Bose–Bose mixture on the edge-centred triangular lattice at filling 1/4 + 1/4

Each site of the infinite edge-centred triangular lattice (a B site divides each bond of a triangular lattice of A sites) holds any number of bosons a and b, with n = n_a + n_b. An A site (1/4 of all) has 6 neighbours, and a B site has 2 neighbours.
H = −Σ_⟨ij⟩ K_ij + Σ u_i, with K_ij = a_i†a_j + b_i†b_j + h.c. and u = 5n_a(n_a − 1) + 5n_b(n_b − 1) + 5n_a n_b.
Bound e, the lowest energy per site at mean density ⟨n_a⟩ = 1/4 and ⟨n_b⟩ = 1/4.

Bounds and percentage ranges are rounded outwards (lower ends down, upper ends up). Gaps and other percentages come from the printed numbers.

Anderson's bound writes H as a sum of overlapping cluster Hamiltonians h, each at least its lowest level. A chemical potential handles the density: replacing u by v = u + 1.5n shifts e by 0.75. Each h conserves N = Σ n, so small N can be diagonalized (levels at or near the minimum are rounded down, to certified floors). For the tail of large N, h is bounded by a sum of one-site floors, since ±K_ij ≤ n_i + n_j, and minimizing over the composition gives u ≥ (15/4)n² − 5n.
A bond, from A to B, has h = −K₁₂ + (1/6)v₁ + ½v₂. On |0, ab⟩, |b, a⟩, |a, b⟩, |ab, 0⟩ it is [4, −1, −1, 0; −1, 1, 0, −1; −1, 0, 1, −1; 0, −1, −1, 4/3]. For N = 0…3 the lowest levels, with their (N_a, N_b), are 0, −0.5308 (1, 0), −0.521 (1, 1), 0.5 (2, 1). For whole n the floor is 0.625n² − (19/12)n ≥ 2n − 5.125 on A and 1.875n² − 2.75n ≥ 2n − 2.875 on B, so h ≥ 2N − 8, which is at least 0 from N = 4 on. So e ≥ −0.75 + 3/2 × (−0.5308) ≥ −1.547.

For the star of bonds around an A site, let h be u + 1.28n at the centre, plus the mean of 3u + 3.84n − 6K over its 6 neighbours. For N = 0…6 the lowest levels, with their (N_a, N_b), are 0, −1.51 (1, 0), −2.361 (1, 1), −2.6222 (2, 1), −2.62 (2, 2), −2.207 (3, 2), −1.481 (3, 3), and none is below −0.247 from there to N = 10. For whole n the floor is 3.75n² − 9.72n ≥ 2.8n − 10.04 on the centre and 1.875n² − 2.86n ≥ 2.8n − 3.82 on each of 6 tips, so h ≥ 2.8N − 32.96, which is at least −2.16 from N = 11 on. The stars add up to H with u replaced by u + 1.28n, so e ≥ −0.64 + 1/4 × (−2.6222) ≥ −1.296.

Trial states bound e from above. The best Gutzwiller product of one-site states that was found has probabilities P(0), P(1), … ≈ 0.388, 0.512, 0.095, 0.005, <0.001, … with |⟨a⟩| = 0.56 and |⟨b⟩| = 0.56 on A, and 0.592, 0.388, 0.020, <0.001, … with |⟨a⟩| = 0.43 and |⟨b⟩| = 0.43 on B. From its unrounded amplitudes, on-site energy 0.2787 and hopping −1.4276 give e ≤ −1.148. Products of clusters of 2 and 1 sites, holding 1/6 of the bonds, give −1.155. Those of 3 and 1 sites, holding 1/3 of the bonds, give −1.163.

In the table, a cluster's bonds first have equal weights within a class, each with its share of its ends. Then each u, n_a, n_b and bond gets its own weight. The chemical potential is optimized for every entry. Sectors up to the listed N (lower for a row's smaller clusters) are certified one by one, on symmetric states, which hold the lowest level by Perron–Frobenius. Gaps from the reweighted bounds to −1.163 are relative to T = 1.43, the size of the hopping energy in the cluster product.
clusters | sites | N ≤ | states in the largest sector | e ≥ (equal) | e ≥ (reweighted) | gap | seconds
bonds | 2 | 18 | 100 | −1.545 | −1.545 | 27% | 0.9
pairs of adjacent bonds | 3, 3 | 7 | 78 | −1.452 | −1.449 | 20% | 0.6
hexagons | 6 | 12 | 36027 | −1.323 | −1.323 | 11% | 23
stars | 7, 3 | 14 | 11984 | −1.341 | −1.296 | 9.3% | 10

Once averaged over the lattice's symmetries, a state has the same ⟨n⟩, ⟨u⟩ and ⟨K⟩ throughout each class, and reweighting exploits that. The optimum of the equally weighted stars has these uncertified averages:
part | averages | its best share of the class's u or K
α: 1 A site of degree 6 | ⟨n⟩ = 0.75, ⟨u⟩ = 0.66 | 0.99
β: 6 B sites of degree 1 | ⟨n⟩ = 0.39, ⟨u⟩ = 0.08 | 1.00
6 bonds α–β | ⟨K⟩ = 1.00 | 1.00
γ: 1 B site of degree 2 | ⟨n⟩ = 0.49, ⟨u⟩ = 0.12 | <0.01
δ: 2 A sites of degree 1 | ⟨n⟩ = 0.75, ⟨u⟩ = 0.39 | 0.01
2 bonds γ–δ | ⟨K⟩ = 1.16 | <0.01
After reweighting, and leaving out any cluster whose bonds get almost no weight, ⟨u⟩ = 0.70 on A sites, ⟨u⟩ = 0.09 on B sites and ⟨K⟩ = 1.03 on bonds. Leaving the weights of n, of u or of the bonds unoptimized gives −1.315, −1.332 or −1.327. With all weights free, also making equivalent sites agree on every P(n) up to n = 4 adds nothing visible. Thus −1.296 ≤ e ≤ −1.163, and the Gutzwiller bound is too high by 1.0% to 11% of T.

With the hopping scaled by s, using reweighted pairs of adjacent bonds:
s | e ≥ | Gutzwiller e ≤
1/4 | −0.301 | −0.216
1/2 | −0.657 | −0.487
3/4 | −1.045 | −0.803
5/4 | −1.859 | −1.514
3/2 | −2.273 | −1.893
2 | −3.105 | −2.679
As e is concave in s, the true hopping energy at s = 1 is at least (−3.105 + 1.163)/1 = −1.942 and at most (−1.163 + 0.301)/0.75 < −1.149.